Local energies for the transverse-field Ising model on a square with a triangular roof

The bonds ⟨ij⟩ are 1–2, 1–4, 1–5, 2–3, 2–5, 3–4. With Pauli matrices, H = Σ J ZᵢZⱼ − Σ h Xᵢ. Enclose the lowest eigenvalue E₀ for
  (a) J = 1; h = 4
  (b) J = −1 on 1–4, 2–3 and 1 elsewhere; h = 2

Bounds are rounded outwards (lower ones down, upper ones up). Percentages come from the rounded numbers as printed.

(a) No off-diagonal element is positive, so by Perron–Frobenius some ground state is nonnegative and has every symmetry. Up to the site permutation (1 2)(3 4), and flipping all spins, the amplitudes (with their weights) are ψ₁ on ↑↑↑↑↑ (2), ψ₂ on ↓↑↑↑↑ (4), ψ₃ on ↑↑↓↑↑ (4), ψ₄ on ↑↑↑↑↓ (2), ψ₅ on ↓↓↑↑↑ (2), ψ₆ on ↓↑↓↑↑ (4), ψ₇ on ↓↑↑↓↑ (4), ψ₈ on ↓↑↑↑↓ (4), ψ₉ on ↑↑↓↓↑ (2), ψ₁₀ on ↑↑↓↑↓ (4). The weight w counts the configurations that share an amplitude. H is symmetric for the squared norm Σ wψ², and ⟨H⟩ = Σ wψ(Hψ)/Σ wψ². On the amplitudes, H acts as
  (Hψ)₁ = 6ψ₁ − 8ψ₂ − 8ψ₃ − 4ψ₄
  (Hψ)₂ = −4ψ₁ − 4ψ₅ − 4ψ₆ − 4ψ₇ − 4ψ₈
  (Hψ)₃ = −4ψ₁ + 2ψ₃ − 4ψ₆ − 4ψ₇ − 4ψ₉ − 4ψ₁₀
  (Hψ)₄ = −4ψ₁ + 2ψ₄ − 8ψ₈ − 8ψ₁₀
  (Hψ)₅ = −8ψ₂ − 2ψ₅ − 4ψ₉ − 8ψ₁₀
  (Hψ)₆ = −4ψ₂ − 4ψ₃ − 8ψ₆ − 4ψ₈ − 4ψ₁₀
  (Hψ)₇ = −4ψ₂ − 4ψ₃ − 4ψ₇ − 4ψ₈ − 4ψ₁₀
  (Hψ)₈ = −4ψ₂ − 4ψ₄ − 4ψ₆ − 4ψ₇ − 4ψ₉
  (Hψ)₉ = −8ψ₃ − 4ψ₅ − 8ψ₈ + 2ψ₉
  (Hψ)₁₀ = −4ψ₃ − 4ψ₄ − 4ψ₅ − 4ψ₆ − 4ψ₇ − 2ψ₁₀
The row sums are −14, −20, −18, −18, −22, −24, −20, −20, −18, −22, so E₀ ≥ −24 (Gershgorin).

For any positive ψ, the lowest level is a weighted average of the entry-by-entry ratios Hψ/ψ, as the overlap of ψ with that nonnegative ground state shows. So the least ratio is a lower bound (Barta), while ⟨H⟩ is an upper bound. ψ = (3, 4, 4, 4, 5, 5, 4, 4, 4, 5) gives Hψ = (−62, −84, −76, −76, −98, −108, −84, −84, −76, −98), with ratios of about −20.67, −21, −19, −19, −19.6, −21.6, −21, −21, −19, −19.6. The least gives E₀ ≥ −108/5 = −21.6, and ⟨H⟩ = (−372 − 1344 − 1216 − 608 − 980 − 2160 − 1344 − 1344 − 608 − 1960)/(18 + 64 + 64 + 32 + 50 + 100 + 64 + 64 + 32 + 100) = −2984/147 ≤ −20.2993.

ψ = (10, 14, 13, 13, 16, 18, 14, 14, 13, 16) gives Hψ = (−208, −288, −258, −254, −324, −372, −284, −288, −254, −328), with ratios of about −20.8, −20.57, −19.85, −19.54, −20.25, −20.67, −20.29, −20.57, −19.54, −20.5. The least gives E₀ ≥ −104/5 = −20.8, and ⟨H⟩ = (−4160 − 16128 − 13416 − 6604 − 10368 − 26784 − 15904 − 16128 − 6604 − 20992)/(200 + 784 + 676 + 338 + 512 + 1296 + 784 + 784 + 338 + 1024) = −8568/421 ≤ −20.3515.

Hence −20.8 ≤ E₀ ≤ −20.3515, a gap of 2.7% of the trial energy's depth below the best unsymmetrized configuration (at −4). Numerically (uncertified) E₀ ≈ −20.3582, so the lower bound has 99% of the slack.

(b) Now
  (Hψ)₁ = 2ψ₁ − 4ψ₂ − 4ψ₃ − 2ψ₄
  (Hψ)₂ = −2ψ₁ − 2ψ₅ − 2ψ₆ − 2ψ₇ − 2ψ₈
  (Hψ)₃ = −2ψ₁ + 2ψ₃ − 2ψ₆ − 2ψ₇ − 2ψ₉ − 2ψ₁₀
  (Hψ)₄ = −2ψ₁ − 2ψ₄ − 4ψ₈ − 4ψ₁₀
  (Hψ)₅ = −4ψ₂ + 2ψ₅ − 2ψ₉ − 4ψ₁₀
  (Hψ)₆ = −2ψ₂ − 2ψ₃ − 2ψ₆ − 2ψ₈ − 2ψ₁₀
  (Hψ)₇ = −2ψ₂ − 2ψ₃ − 6ψ₇ − 2ψ₈ − 2ψ₁₀
  (Hψ)₈ = −2ψ₂ − 2ψ₄ − 2ψ₆ − 2ψ₇ − 2ψ₉
  (Hψ)₉ = −4ψ₃ − 2ψ₅ − 4ψ₈ + 6ψ₉
  (Hψ)₁₀ = −2ψ₃ − 2ψ₄ − 2ψ₅ − 2ψ₆ − 2ψ₇ − 2ψ₁₀
The row sums are −8, −10, −8, −12, −8, −10, −14, −10, −4, −12, so E₀ ≥ −14.

ψ = (3, 3, 3, 4, 3, 3, 5, 3, 2, 4) gives Hψ = (−26, −34, −28, −42, −26, −32, −56, −34, −18, −44), with ratios of about −8.67, −11.33, −9.33, −10.5, −8.67, −10.67, −11.2, −11.33, −9, −11. The least gives E₀ ≥ −34/3 ≥ −11.3334, and ⟨H⟩ = (−156 − 408 − 336 − 336 − 156 − 384 − 1120 − 408 − 72 − 704)/(18 + 36 + 36 + 32 + 18 + 36 + 100 + 36 + 8 + 64) = −85/8 = −10.625.

ψ = (10, 12, 10, 15, 10, 11, 20, 12, 7, 15) gives Hψ = (−98, −126, −106, −158, −102, −120, −218, −130, −66, −162), with ratios of about −9.8, −10.5, −10.6, −10.53, −10.2, −10.91, −10.9, −10.83, −9.43, −10.8. The least gives E₀ ≥ −120/11 ≥ −10.9091, and ⟨H⟩ = (−1960 − 6048 − 4240 − 4740 − 2040 − 5280 − 17440 − 6240 − 924 − 9720)/(200 + 576 + 400 + 450 + 200 + 484 + 1600 + 576 + 98 + 900) = −4886/457 ≤ −10.6914.

Hence −10.9091 ≤ E₀ ≤ −10.6914, a gap of 3.3% of the trial energy's depth below the best unsymmetrized configuration (at −4). Numerically E₀ ≈ −10.7012, so the lower bound has 95% of the slack.